Necessary and sufficient conditions for the tail 1/r³ with interior 3 to bind

In the continuum in three dimensions, H = −∇² − g v(r) (ħ = 1, mass ½), with v(r) = 3 for r < 1 and v(r) = 1/r³ beyond. For angular momenta ℓ = 0, 1, 2, 3, 6, 7 and 15, bound the coupling at which the first bound state appears.

Bounds and their coefficients are rounded outwards (lower bounds down, sufficient couplings up). The table of lower bounds and the errors come from the printed numbers.

With t = ln r and λ = ℓ + ½, a sector binds exactly when some w(t), which stands for √r times the radial function, has ∫(w′² + λ²w²) dt < g∫q w² dt, where q = r²v. Hölder's inequality and the sharp Sobolev inequality on the line then require g^p I(p) ≥ C(2λ)^(2p−1), with I(p) = ∫q^p dt and C = p^p Γ(p)²/((p − 1)^(p−1) Γ(2p)) (Glaser–Martin–Grosse–Thirring). p = 1 is Bargmann's condition.

I(1) = ∫₀¹ 3r dr + ∫₁^∞ dr/r² = 3/2 + 1 = 5/2 = 2.5, so g ≥ 4λ/5
I(5/4) ≈ 2.37929, so g ≥ 1.2888λ^(6/5)
I(3/2) ≈ 2.39872, so g ≥ 1.4251λ^(4/3)
I(2) = ∫₀¹ 9r³ dr + ∫₁^∞ dr/r³ = 9/4 + 1/2 = 11/4 = 2.75, so g ≥ 1.3926λ^(3/2)
I(3) = ∫₀¹ 27r⁵ dr + ∫₁^∞ dr/r⁴ = 9/2 + 1/3 = 29/6 ≈ 4.83333, so g ≥ 1.1420λ^(5/3)
I(4) = ∫₀¹ 81r⁷ dr + ∫₁^∞ dr/r⁵ = 81/8 + 1/4 = 83/8 = 10.375, so g ≥ 0.95607λ^(7/4)
I(6) = ∫₀¹ 729r¹¹ dr + ∫₁^∞ dr/r⁷ = 243/4 + 1/6 = 731/12 ≈ 60.9167, so g ≥ 0.75215λ^(11/6)
p → ∞ is Hardy's bound. q peaks at r = 1, and q ≤ 3 gives g ≥ λ²/3.

The resulting lower bounds on g are:
ℓ | p = 1 | 5/4 | 3/2 | 2 | 3 | 4 | 6 | ∞
0 | 0.400 | 0.560 | 0.565 | 0.492 | 0.359 | 0.284 | 0.211 | 0.0833
1 | 1.20 | 2.09 | 2.44 | 2.55 | 2.24 | 1.94 | 1.58 | 0.750
2 | 2.00 | 3.87 | 4.83 | 5.50 | 5.25 | 4.75 | 4.03 | 2.08
3 | 2.80 | 5.79 | 7.57 | 9.11 | 9.21 | 8.56 | 7.47 | 4.08
6 | 5.20 | 12.1 | 17.2 | 23.0 | 25.8 | 25.2 | 23.2 | 14.0
7 | 6.00 | 14.4 | 20.9 | 28.6 | 32.8 | 32.4 | 30.2 | 18.7
15 | 12.4 | 34.5 | 55.0 | 84.9 | 110 | 115.7 | 114.4 | 80.0

As v never rises, the s wave also needs √g ∫√v dr ≥ π/2 (Calogero–Cohn), and ∫√v dr ≈ 3.73205 gives g ≥ 0.177.

Any trial w gives a sufficient coupling, the left side's integral over the right's. Calogero's has a kink at r = R, and the Sobolev optimizers are smooth.
ℓ = 0: √min(r/R, R/r) with R = 0.87 gives 1/1.5312, or 0.654. √sech(ln(r/0.91)) gives (3π/8)/1.98666, or 0.5931.
ℓ = 1: min(r/R, R/r)^(3/2) with R = 0.87 gives 3/0.91396, or 3.29. sech(3 ln(r/0.85)/2) gives 4/1.47498, or 2.712.
ℓ = 2: min(r/R, R/r)^(5/2) with R = 0.88 gives 5/0.66651, or 7.51. sech(5 ln(r/0.85)/2) gives (20/3)/1.13493, or 5.875.
ℓ = 3: min(r/R, R/r)^(7/2) with R = 0.89 gives 7/0.52919, or 13.23. sech(7 ln(r/0.85)/2) gives (28/3)/0.929567, or 10.05.
ℓ = 6: min(r/R, R/r)^(13/2) with R = 0.91 gives 13/0.33239, or 39.2. sech²(13 ln(r/0.87)/4) gives (104/5)/0.755391, or 27.54.
ℓ = 7: min(r/R, R/r)^(15/2) with R = 0.92 gives 15/0.29651, or 50.6. sech²(15 ln(r/0.87)/4) gives 24/0.684431, or 35.07.
ℓ = 15: min(r/R, R/r)^(31/2) with R = 0.95 gives 31/0.16069, or 193. sech³(31 ln(r/0.9)/6) gives (1984/35)/0.458351, or 123.7.

A validated node count gives the true thresholds, and relative errors are measured from the middle of its interval. The table has them for the better upper bound and for the best finite p above. Its last columns share out the latter's loss, unless that is negligible, between the two inequalities, in the true state (uncertified).
ℓ | between | upper bound's error | p | its error | Hölder's share | Sobolev's
0 | 0.58846 and 0.58847 | 0.79% | 3/2 | 4.0% | 86% | 14%
1 | 2.6929 and 2.6930 | 0.71% | 2 | 5.3% | 89% | 11%
2 | 5.8375 and 5.8376 | 0.64% | 2 | 5.8% | 90% | 10%
3 | 9.919 and 9.920 | 1.3% | 3 | 7.2% | 87% | 13%
6 | 27.342 and 27.343 | 0.72% | 3 | 5.6% | 90% | 10%
7 | 34.797 and 34.798 | 0.78% | 3 | 5.7% | 89% | 11%
15 | 122.49 and 122.50 | 0.98% | 4 | 5.5% | 85% | 15%